Is there a gap in a qubit chain with the moves 011 ↔ 100 and 101 ↔ 111?

Each site of an infinite chain has the states |0⟩, |1⟩, and H = Σhᵢ, where hᵢ acts on 3 consecutive sites as 3P₁ + P₂, with orthogonal projectors on
P₁: 3|011⟩ − 2|100⟩
P₂: 2|101⟩ − |111⟩
Bound Δ, the infimum of the positive spectrum over all finite defects and domain walls between zero-energy states.

All bounds are rounded outwards (lower ones down, upper ones up). The percentage width comes from the printed bounds, as does the percentage after “at least”, which is rounded down.

Up to period 3, the repeating pattern on which no term acts is 0.

Upper bounds. H maps a finite defect in such patterns only to other shapes and positions of it, and any positive level among these is at least Δ (z is the Bloch phase per step, tried at ±1). A search of hundreds of defects for low levels gave this example:
- …000 10101011 000… reaches more than 1000 shapes. Keeping 3, 10, 40, 200, 1000 of them, always adding the narrowest neighbour (widths up to 8, 8, 8, 9, 11), and minimizing ⟨H²⟩/⟨H⟩, which ignores zero modes, gives Δ ≤ 3.02, 0.151, 0.116, 0.102, 0.0893, the last at z = −1.

On 4 sites, h₁+h₂ splits the strings on which it acts into connected classes:
0011 0100 (and 1 more with this spectrum): [[27,−18], [−18,12]]/13, eigenvalues 0, 3
0101 0111 1001: [[52,−26,0], [−26,148,−90], [0,−90,60]]/65, characteristic polynomial x(65x² − 260x + 168), eigenvalues 0, 0.810, 3.19
1010 1110: [[4,−2], [−2,1]]/5, eigenvalues 0, 1
1011 1100 1101 1111: [[187,−90,0,−26], [−90,60,0,0], [0,0,52,−26], [−26,0,−26,26]]/65, characteristic polynomial x(325x³ − 1625x² + 1722x − 396), eigenvalues 0, 0.321, 1.04, 3.63

On 5 sites, h₁+h₂+h₃ has these classes:
00011 00100 (and 1 more with this spectrum): [[27,−18], [−18,12]]/13, eigenvalues 0, 3
00101 00111 01001 (and 1 more with this spectrum): [[52,−26,0], [−26,148,−90], [0,−90,60]]/65, characteristic polynomial x(65x² − 260x + 168), eigenvalues 0, 0.810, 3.19
the 15 strings connected to 01011: eigenvalues 0, 0.0599, 0.152, 0.209, 0.422, …
10110 11000 11010 11110: [[187,−90,0,−26], [−90,60,0,0], [0,0,52,−26], [−26,0,−26,26]]/65, characteristic polynomial x(325x³ − 1625x² + 1722x − 396), eigenvalues 0, 0.321, 1.04, 3.63

Lower bounds. Let εₘ be the least nonzero level of m consecutive terms with open ends. Terms more than 2 apart commute, so their products are ≥ 0, and ‖h‖ ≤ 3. Squaring the block and adding its translates, as Knabe did, then gives Δ ≥ (mεₘ − 2² × 3)/(m − 2), which no length below makes positive. More flexibly, a semidefinite program makes Σᵢⱼhᵢhⱼ/(m − |i − j|) − γΣhᵢ/m + Y⊗1 − 1⊗Y ≥ 0 on the block, where Y acts on the excited states of m − 1 terms, within each class of strings that they connect. Over all translates Y cancels and only distant products are missing, so H² ≥ γH and Δ ≥ γ.
m | largest matrix | εₘ ≥ | in the class of | unknowns in Y | γ | seconds
3 | 15 | 0.0599 | 01011 | 12 | fails (≈ −1.5) | 0.03
4 | 36 | 0.0109 | 001011 | 119 | fails (≈ −1.1) | 0.07
5 | 79 | 0.0109 | 0010110 | 779 | fails (≈ −0.072) | 0.5
6 | 164 | 0.0169 | 00010110 | 3834 | 0.0587 | 14
7 | 335 | 0.0289 | 000010110 | – | not run | 0.06

What mattered at m = 6. Each version of that inequality is limited by a worst block state (uncertified), whose products at distance 0, 1, … add up to about the best γ, in units of its energy. With Y = 0 it has 11, 20, 36, 17, 16, ≈0% of its energy on successive terms, whereas Y forces equal shares.
version | % of its energy in the leading parts of h | products by distance | γ
Y = 0 | P₁: 53, P₂: 47 | 2.057, −0.776, −2.049, 0.111, 0.018, ≈0 | none
no products beyond distance 2 | P₂: 62, P₁: 38 | 1.756, −0.875, −1.292 | none
full | P₂: 52, P₁: 48 | 1.9594, −0.9812, −1.1431, 0.1829, 0.0239, 0.0167 | 0.0587

So 0.0587 ≤ Δ ≤ 0.0893, a width of 34% of the upper bound. The level ε₇ ≤ 0.0290, with 11, 16, 13, 32, 19, 9, ≈0% of its energy on successive terms, lies at least 50% below Δ: the ends put it inside the bulk gap.